Ising model on the simple cubic lattice, with J₁, J₂, J₃, Y and h

The infinite simple cubic lattice consists of the integer points (x, y, z), with metric R² = x² + y² + z². Each site has a spin σ = ±1, and H = Σ J σᵢσⱼ + Σ Y σᵢσⱼσₖσₗ − Σ h σᵢ, counting each pair once, with couplings labelled by symmetry class. Y acts on every image of the square (0,0,0), (1,0,0), (0,1,0), (1,1,0) (3 per site).

class | R² | example | pairs per site
1 | 1 | (0,0,0) to (1,0,0) | 3
2 | 2 | (0,0,0) to (1,1,0) | 6
3 | 3 | (0,0,0) to (1,1,1) | 4

Bound the ground-state energy per site, E₀, for (J₁, J₂, J₃, Y, h) = (3, 2, −2, −1, 3), (4, 2, 1, 1, 2), (6, 2, 1, 1, 79), (6, −1, 3, 2, 54) and (4, 2, 3, 1, 37).

With spatial averages M = ⟨σ⟩, C = ⟨σᵢσⱼ⟩ and U = ⟨σᵢσⱼσₖσₗ⟩, the energy per site is E = 3J₁C₁ + 6J₂C₂ + 4J₃C₃ + 3YU − hM. An inequality that holds in every state of a small cluster can be averaged over all the cluster's symmetry images. That makes it a linear constraint on these moments in any configuration, periodic or not. Below, a, b, c, … are the values on a cluster's sites, in order, and brackets give the classes of their pairs. Each step adds a constraint that the last optimum violates, and minimizes E again. The steps were picked from a wider search, with the final certificate known.

For (3, 2, −2, −1, 3), E = −3M + 9C₁ + 12C₂ − 8C₃ − 3U. Term by term, E ≥ −35 at the moments (M, C₁, C₂, C₃, U) = (1, −1, −1, 1, 1).
On the pair a (0,0,0), b (1,0,0) [in class 1], L₁ = ⟨(1−a)(1−b)⟩ = 1 − 2M + C₁ ≥ 0. It was −2 at the last optimum; now linear programming gives E ≥ −32 at (0, −1, −1, 1, 1).
On the equilateral triangle a (1,0,0), b (0,1,0), c (0,0,1) [all pairs in class 2], ⟨(a+b+c)²⟩ = 3 + 6C₂ ≥ 1, as the sum is odd, so L₂ = 1 + 3C₂ ≥ 0. It was −2; now E ≥ −24 at (0, −1, −1/3, 1, 1).
On (0,0,0), (1,0,0), (0,1,0) [ab, ac in class 1; bc in 2], (a+b+c)² ≥ 1 gives L₃ = 1 + 2C₁ + C₂ ≥ 0. It was −4/3; now E ≥ −19 at (1/3, −1/3, −1/3, 1, 1).
On the regular tetrahedron a (0,0,0), b (1,1,0), c (1,0,1), d (0,1,1) [all pairs in class 2], ⟨(a+b+c+d−1)²⟩ = 5 − 8M + 12C₂ ≥ 1, so L₄ = 1 − 2M + 3C₂ ≥ 0. It was −2/3; now E ≥ −18 at (0, −1/3, −1/3, 1, 1).
The certificate is E + 18 = L₂ + (9/2)L₃ + (3/2)L₄ + 8(1 − C₃) + 3(1 − U), in which no term is negative. From above, a search of periodic cells suggests σ = −1 only where y + z ≡ 0 mod 2 (2-site cell). Per cell 4 of 6, 8 of 12 and 0 of 8 pairs are antiparallel, which matches the optimum, so E₀ = −18.
Relative to the ordering energy (a uniformly random configuration’s energy minus this one’s), 18, the gap went 94%, 78%, 33%, 5.6%, 0, and dropping one constraint reopens it to 11% (L₂), 33% (L₃) or 5.6% (L₄). For general couplings the multipliers are (4J₂ − J₁ − h)/2 on L₂, 3J₁/2 on L₃, h/2 on L₄, −4J₃ on (1 − C₃) and −3Y on (1 − U). Varying J₂ alone, the proof holds for J₂ ≥ 3/2.

For (4, 2, 1, 1, 2), E = −2M + 12C₁ + 12C₂ + 4C₃ + 3U. With L₁ to L₄, E ≥ −15 at (0, −1/3, −1/3, −1, −1).
On (0,0,0), (1,1,0), (0,0,1) [ac in 1; ab in 2; bc in 3], (a+b+c)² ≥ 1 gives L₅ = 1 + C₁ + C₂ + C₃ ≥ 0. It was −2/3; now E ≥ −37/3 at (0, −1/3, −1/3, −1/3, −1).
On the square a (0,0,0), b (1,0,0), c (0,1,0), d (1,1,0) [ab, ac, bd, cd in 1; ad, bc in 2; abcd in U], ⟨(1−a)(1−b)(1−c)(1−d) + (1+a)(1+b)(1+c)(1+d)⟩ = 2 + 8C₁ + 4C₂ + 2U, so L₆ = 1 + 4C₁ + 2C₂ + U ≥ 0. It was −2; now E ≥ −25/3 at (0, 1/6, −1/3, −5/6, −1).
On the sites of L₆, ⟨(1−a)(1+b)(1+c)(1−d) + (1+a)(1−b)(1−c)(1+d)⟩ = 2 − 8C₁ + 4C₂ + 2U, so L₇ = 1 − 4C₁ + 2C₂ + U ≥ 0. It was −4/3; now E ≥ −8 at (1/2, 0, 0, −1, −1).
On (0,0,0), (1,1,1) [in class 3], L₈ = ⟨(1−a)(1−b)⟩ = 1 − 2M + C₃ ≥ 0. It was −1; now E ≥ −31/4 at (1/8, 0, −1/4, −3/4, −1/2).
On a (0,0,0), b (0,1,0), c (1,1,0), d (0,0,1), e (1,0,1) [ab, ad, bc, de in 1; ac, ae, bd, ce in 2; be, cd in 3], ⟨(a+b+c+d+e)²⟩ = 5 + 8C₁ + 8C₂ + 4C₃ ≥ 1, so L₉ = 1 + 2C₁ + 2C₂ + C₃ ≥ 0. It was −1/4; now E ≥ −7 at (1/5, 0, −1/5, −3/5, −3/5).
The certificate is E + 7 = (9/4)L₆ + (3/4)L₇ + L₈ + 3L₉. Take σ = −1 only at (0,0,0), (1,0,0), (0,1,0), (0,0,1), with periods (2,0,0), (0,2,0), (0,0,2) (8-site cell). Per cell 12 of 24, 24 of 48 and 32 of 32 pairs are antiparallel, and the moments are (0, 0, 0, −1, −1), so E₀ = −7.
Relative to the ordering energy, 7, the gap went 114%, 76%, 19%, 14%, 11%, 0, and dropping one constraint reopens it to 41% (L₆), 11% (L₇), 14% (L₈) or 11% (L₉). The simpler choice of σ = −1 only where x + y + z ≡ 0 mod 2 (2-site cell, rock-salt order) has moments (0, −1, 1, −1, 1), so the certificate's nonzero term is L₇ = 8, and it lies (3/4)·8 = 6 above the lower bound.

For (6, 2, 1, 1, 79), E = −79M + 18C₁ + 12C₂ + 4C₃ + 3U. With L₁ to L₉, E ≥ −223/5 at (4/5, 3/5, 1/5, 3/5, 1).
On (0,0,0), (1,1,0) [in class 2], L₁₀ = ⟨(1−a)(1−b)⟩ = 1 − 2M + C₂ ≥ 0. It was −2/5; now E ≥ −85/2 at (1/2, 0, 0, 0, −1).
On a (0,0,0), b (1,0,0), c (0,1,0), d (1,1,0), e (0,0,1) [ab, ac, ae, bd, cd in 1; ad, bc, be, ce in 2; de in 3], ⟨(a+b+c+d+e−2)²⟩ = 9 − 20M + 10C₁ + 8C₂ + 2C₃ ≥ 1, so L₁₁ = 4 − 10M + 5C₁ + 4C₂ + C₃ ≥ 0. It was −1; now E ≥ −212/5 at (3/5, 1/5, 1/5, 1/5, −3/5).
On a (0,0,0), b (1,0,0), c (0,1,0), d (1,1,0), e (0,0,1), f (1,0,1) [ab, ac, ae, bd, bf, cd, ef in 1; ad, af, bc, be, ce, df in 2; cf, de in 3], ⟨(a+b+c+d+e+f−3)²⟩ = 15 − 36M + 14C₁ + 12C₂ + 4C₃ ≥ 1, so L₁₂ = 7 − 18M + 7C₁ + 6C₂ + 2C₃ ≥ 0. It was −4/5; now E ≥ −127/3 at (2/3, 1/3, 1/3, 1/3, −1/3).
On a (0,0,0), b (1,0,0), c (0,1,0), d (1,1,0), e (0,0,1), f (1,0,1), g (0,1,1) [ab, ac, ae, bd, bf, cd, cg, ef, eg in 1; ad, af, ag, bc, be, ce, df, dg, fg in 2; bg, cf, de in 3], ⟨(a+b+c+d+e+f+g−4)²⟩ = 23 − 56M + 18C₁ + 18C₂ + 6C₃ ≥ 1, so L₁₃ = 11 − 28M + 9C₁ + 9C₂ + 3C₃ ≥ 0. It was −2/3; now E ≥ −296/7 at (5/7, 3/7, 3/7, 3/7, −1/7).
On the cube a (0,0,0), b (1,0,0), c (0,1,0), d (1,1,0), e (0,0,1), f (1,0,1), g (0,1,1), k (1,1,1) [ab, ac, ae, bd, bf, cd, cg, dk, ef, eg, fk, gk in 1; ad, af, ag, bc, be, bk, ce, ck, df, dg, ek, fg in 2; ak, bg, cf, de in 3], ⟨(a+b+c+d+e+f+g+k−5)²⟩ = 33 − 80M + 24C₁ + 24C₂ + 8C₃ ≥ 1, so L₁₄ = 4 − 10M + 3C₁ + 3C₂ + C₃ ≥ 0. It was −1/7; now E ≥ −169/4 at (3/4, 1/2, 1/2, 1/2, 0).
The certificate is E + 169/4 = (117/4)L₁ + 3L₇ + (15/4)L₈ + (21/4)L₁₀ + (1/4)L₁₄. Take σ = −1 only at (0,0,0), with periods (2,0,0), (0,2,0), (0,0,2) (8-site cell). Per cell 6 of 24, 12 of 48 and 8 of 32 pairs are antiparallel, which matches the optimum, so E₀ = −169/4.
Relative to the ordering energy, 169/4, the gap went 5.6%, 0.59%, 0.36%, 0.20%, 0.085%, 0, and dropping one constraint reopens it to 26% (L₁), 14% (L₇), 8.9% (L₈), 2.5% (L₁₀) or 0.085% (L₁₄). As C₃ = 1/2 − (3/2)L₁ + (1/2)L₈ − (3/2)L₁₀ + (1/2)L₁₄, any configuration within ε of E₀ has 1/2 − (2/7)ε ≤ C₃ ≤ 1/2 + 2ε.

For (6, −1, 3, 2, 54), E = −54M + 18C₁ − 6C₂ + 12C₃ + 6U. With L₁ to L₁₄, E ≥ −81/2 at (1/4, −1/2, 1, −1/2, −1).
On the square a (0,0,0), b (1,0,0), c (0,1,0), d (1,1,0), add these lines, whose means follow the arrows:
  −(ad + bc) → −2C₂
  abcd → U
Over 2⁴ states the least sum is −1, so L₁₅ = 1 − 2C₂ + U ≥ 0. It was −2; now E ≥ −32 at (1/3, −1/3, 1/3, −1/3, −1/3).
On the sites of L₁₄, ⟨(a+b+c+d+e+f+g+k−3)²⟩ = 17 − 48M + 24C₁ + 24C₂ + 8C₃ ≥ 1, so L₁₆ = 2 − 6M + 3C₁ + 3C₂ + C₃ ≥ 0. It was −1/3; now E ≥ −63/2 at (1/4, −1/2, 1/2, −1/2, 0).
The certificate is E + 63/2 = 12L₁ + (3/8)L₆ + (21/2)L₈ + (45/8)L₁₅ + (3/2)L₁₆. Take σ = −1 only at (0,0,0), (1,1,0), (1,0,1), with periods (2,0,0), (0,2,0), (0,0,2) (8-site cell). Per cell 18 of 24, 12 of 48 and 24 of 32 pairs are antiparallel, which matches the optimum, so E₀ = −63/2.
Relative to the ordering energy, 63/2, the gap went 29%, 1.6%, 0, and dropping one constraint reopens it to 20% (L₁), 0.68% (L₆), 38% (L₈), 29% (L₁₅) or 1.6% (L₁₆). As C₂ = 1/2 − L₁ − (1/8)L₆ − (1/2)L₈ + (1/8)L₁₅ + (1/2)L₁₆, any configuration within ε of E₀ has 1/2 − (1/3)ε ≤ C₂ ≤ 1/2 + (1/3)ε.

For (4, 2, 3, 1, 37), E = −37M + 12C₁ + 12C₂ + 12C₃ + 3U. With L₁ to L₁₆, E ≥ −73/4 at (1/4, 0, 0, −1/2, −1).
On a (0,0,0), b (1,0,0), c (0,1,0), d (1,1,0), e (0,0,1), f (1,0,1), add:
  −2(c + d + e + f) → −8M
  cd + ef → 2C₁
  ce + df → 2C₂
  cf + de → 2C₃
  abcd + abef → 2U
Over 2⁶ states the least sum is −4, so L₁₇ = 2 − 4M + C₁ + C₂ + C₃ + U ≥ 0. It was −1/2; now E ≥ −121/7 at (1/7, −1/14, −1/14, −5/7, −4/7).
On the rectangle a (0,0,0), b (1,1,0), c (0,0,1), d (1,1,1) [ac, bd in 1; ab, cd in 2; ad, bc in 3], ⟨(a+b+c+d−1)²⟩ = 5 − 8M + 4C₁ + 4C₂ + 4C₃ ≥ 1, so L₁₈ = 1 − 2M + C₁ + C₂ + C₃ ≥ 0. It was −1/7; now E ≥ −67/4 at (1/4, −1/4, 1/4, −1/2, −1/2).
On the cube a (0,0,0), b (1,0,0), c (0,1,0), d (1,1,0), e (0,0,1), f (1,0,1), g (0,1,1), k (1,1,1), add:
  −6(a + b + c + d + e + f + g + k) → −48M
  2(ab + ac + ae + bd + bf + cd + cg + dk + ef + eg + fk + gk) → 24C₁
  2(ad + af + ag + bc + be + bk + ce + ck + df + dg + ek + fg) → 24C₂
  3(ak + bg + cf + de) → 12C₃
  abcd + abef + aceg + bdfk + cdgk + efgk → 6U
Over 2⁸ states the least sum is −18, so L₁₉ = 3 − 8M + 4C₁ + 4C₂ + 2C₃ + U ≥ 0. It was −1/2; now E ≥ −31/2 at (1/2, 0, 1/3, 0, −1/3).
The certificate is E + 31/2 = 6L₈ + (1/2)L₁₆ + (1/2)L₁₇ + (5/2)L₁₉. Take σ = −1 only where 2x + 2y + z ≡ 0 mod 4 (4-site cell). Per cell 6 of 12, 8 of 24 and 8 of 16 pairs are antiparallel, which matches the optimum, so E₀ = −31/2.
Relative to the ordering energy, 31/2, the gap went 18%, 12%, 8.1%, 0, and dropping one constraint reopens it to 31% (L₈), 0.23% (L₁₇) or 8.1% (L₁₉). Dropping just L₁₆ costs nothing. For general couplings the multipliers are 4J₃ − 2J₂ − 2Y on L₈, (3J₁ − 6J₂)/2 on L₁₅, (h − 4J₂ − 8J₃ − 4Y)/2 on L₁₆, (4J₂ + 4Y + h − 6J₁ − 8J₃)/2 on L₁₇ and (3J₁ + 2J₂ + 8J₃ + 2Y − h)/2 on L₁₉. Varying h alone, the proof holds for 36 ≤ h ≤ 42. Below 36 the structure is beaten by σ = −1 only at (0,0,0), (1,0,0), (0,1,0), (0,0,1), with periods (2,0,0), (0,2,0), (0,0,2) (8-site cell), with moments (0, 0, 0, −1, −1).

The searches whose results were kept took 1 s.